Rydberg blockade on a 24-site patch of the maple-leaf lattice, at detuning Δ = 2

24 atoms sit on a triangular grid of spacing 1 (dots are empty):
   1   2   .   3
 .   4   5   6   .
   7   8   9  10
11  12   .  13  14
  15  16  17  18
 .  19  20  21   .
  22   .  23  24
A radius of 1.9 blockades 82 pairs. No such pair may be doubly excited. In units of half the Rabi frequency, H = −Σ σˣᵢ − Δk on the allowed configurations, where k counts excited atoms and Δ = 2. Bound the lowest energy E₀.

Bounds, including those on Hψ/ψ, ⟨k⟩ and the cliques' levels, are rounded outwards (lower ones down, upper ones up). Widths come from the printed bounds.

Keeping the blockade only inside the cliques {1,2,4,5}, {3}, {6,8,9,13}, {7,11,12,15}, {10,14,18}, {16,17,19,20}, {21,23,24}, {22} enlarges the space, which can only lower the energy. Each clique is then a superatom whose drive grows as √size, with lowest level −(2 + √(4 + 4×4))/2 > −3.237, −(2 + √(4 + 4×3))/2 = −3 and −(2 + √(4 + 4×1))/2 > −2.415, so E₀ ≥ −4×3.237 − 2×3 − 2×2.415 = −23.778.

Off-diagonal elements are ≤ 0, so E₀ ≥ min Hψ/ψ for any ψ > 0 (Barta). The N(k) configurations with k excitations leave at most F(k) atoms free to be excited. Take ψ = 1ᵏ. Then Hψ/ψ (last column) is lowest for an excited set that leaves the most free:
k | N | such a set | its free atoms | F | −k − 2k − F ≥
0 | 1 | {} | {1…24} | 24 | −24
1 | 24 | {3} | {1,2,4,7,8,9,11…24} | 20 | −23
2 | 194 | {1,3} | {8,9,11…24} | 16 | −22
3 | 658 | {1,3,22} | {8,9,11,12,13,14,16,17,18,21,23,24} | 12 | −21
4 | 992 | {2,3,7,22} | {9,13,14,16,17,18,21,23,24} | 9 | −21
5 | 662 | {1,3,18,22,23} | {8,9,11,12,16} | 5 | −20
6 | 178 | {2,3,7,9,16,22} | {18,23,24} | 3 | −21
7 | 14 | {2,3,7,9,16,18,22} | {23} | 1 | −22
8 | 1 | {2,3,7,9,16,18,22,23} | {} | 0 | −24
So this ψ gives E₀ ≥ −24.00. From above, ψ = 5.5ᵏ weights the rows by N×30.25ᵏ, mostly k = 5 (1.4%), k = 6 (11.6%), k = 7 (27.5%) and k = 8 (59.4%). The unrounded weights give ⟨k⟩ ≥ 7.448, so E₀ ≤ −(2 + 2/5.5)⟨k⟩ ≤ −17.60.

Now let ψ be any function of k. Barta gives E₀ ≥ −20.98 if every ratio r(k) = ψ(k+1)/ψ(k) has F(k)r(k) ≤ 20.98 − 2k − k/r(k−1). Rounding each down:
  r(0) = 20.98/24 → 0.8741
  r(1) = (20.98 − 2 − 1/0.8741)/20 → 0.8917
  r(2) = (20.98 − 4 − 2/0.8917)/16 → 0.921
  r(3) = (20.98 − 6 − 3/0.921)/12 → 0.9768
  r(4) = (20.98 − 8 − 4/0.9768)/9 → 0.9872
  r(5) = (20.98 − 10 − 5/0.9872)/5 → 1.183
  r(6) = (20.98 − 12 − 6/1.183)/3 → 1.3027
  r(7) = (20.98 − 14 − 7/1.3027)/1 → 1.6065
and finally 20.98 − 16 − 8/1.6065 ≈ 0.00023 ≥ 0. This is a tridiagonal eigenproblem with squared off-diagonals (k+1)F(k) = 24, 40, 48, 48, 45, 30, 21, 8. Rayleigh's upper bound replaces F(k) by its mean (k+1)N(k+1)/N(k), giving 24, 2²×194/24 ≈ 32.3, 3²×658/194 ≈ 30.5, 4²×992/658 ≈ 24.1, 5²×662/992 ≈ 16.7, 6²×178/662 ≈ 9.68, 7²×14/178 ≈ 3.85, 8²×1/14 ≈ 4.57.

Or each excited atom brings its own factor:
atoms | neighbours | factor | true occupation ≈
3, 22 | 3: {5,6,10} | 1.55 | 0.85
1, 24 | 1: {2,4,5,7} | 0.7 | 0.004
2, 23 | 2: {1,4,5,6,8} | 1.52 | 0.84
11, 14 | 11: {7,8,12,15,16} | 0.65 | 0.004
4, 21 | 4: {1,2,5,7,8,9,12} | 0.65 | 0.0002
6, 19 | 6: {2,3,5,8,9,10,13} | 0.65 | 0.0002
7, 18 | 7: {1,4,5,8,11,12,15} | 1.52 | 0.83
10, 15 | 10: {3,5,6,9,13,14,18} | 0.63 | 0.0002
5, 20 | 5: {1,2,3,4,6…10} | 0.25 | <0.0001
9, 16 | 9: {4,5,6,8,10,12,13,14,17} | 1.52 | 0.84
12, 13 | 12: {4,7,8,9,11,15,16,17,19} | 0.39 | 0.0002
8, 17 | 8: {2,4,5,6,7,9,11,12,13,16} | 0.63 | <0.0001
Of the 2724 configurations, none is worse than the first of these three:
  none excited, all free: −2×0.7 − 6×1.52 − 2×1.55 − 6×0.65 − 2×0.25 − 4×0.63 − 2×0.39 ≥ −21.320
  {1,3,12,13,22,24} excited, none free: −12 − 2/0.7 − 2/1.55 − 2/0.39 ≥ −21.276
  {1,6,12,14,21,22} excited, none free: −12 − 1/0.7 − 3/0.65 − 1/0.39 − 1/1.55 ≥ −21.254
So E₀ ≥ −21.320, against −24.00 with one factor.

Barta's and Rayleigh's bounds, each optimized separately, with parameters counted after symmetry and widths relative to the 3.3556 that driving provably gains below −16:
  ψ(k), from the two tridiagonal eigenvalues (8 parameters): [−20.9799, −17.6938], 97.9%
  a factor per excited atom (12 parameters, 0.1 s): [−21.2527, −19.3524], 57%
  × a function of k (19 parameters, 0.1 s): [−19.9372, −19.3531], 17%
  × a factor per free atom (30 parameters, 0.4 s): [−19.4092, −19.3554], 1.6%
  × pair factors at distance 2 in the blockade graph (89 parameters, 4 s): [−19.3704, −19.3555], 0.44%
  eigenvector (all 2724 configurations): [−19.3557, −19.3556]

Elsewhere ψ(k) gives [−4.98, −4.46] at Δ = −4, [−12.24, −9.49] at Δ = 0 and [−160.41, −160.22] at Δ = 20. For large Δ the ends approach −8Δ − 8/Δ and −8Δ − 4.57/Δ.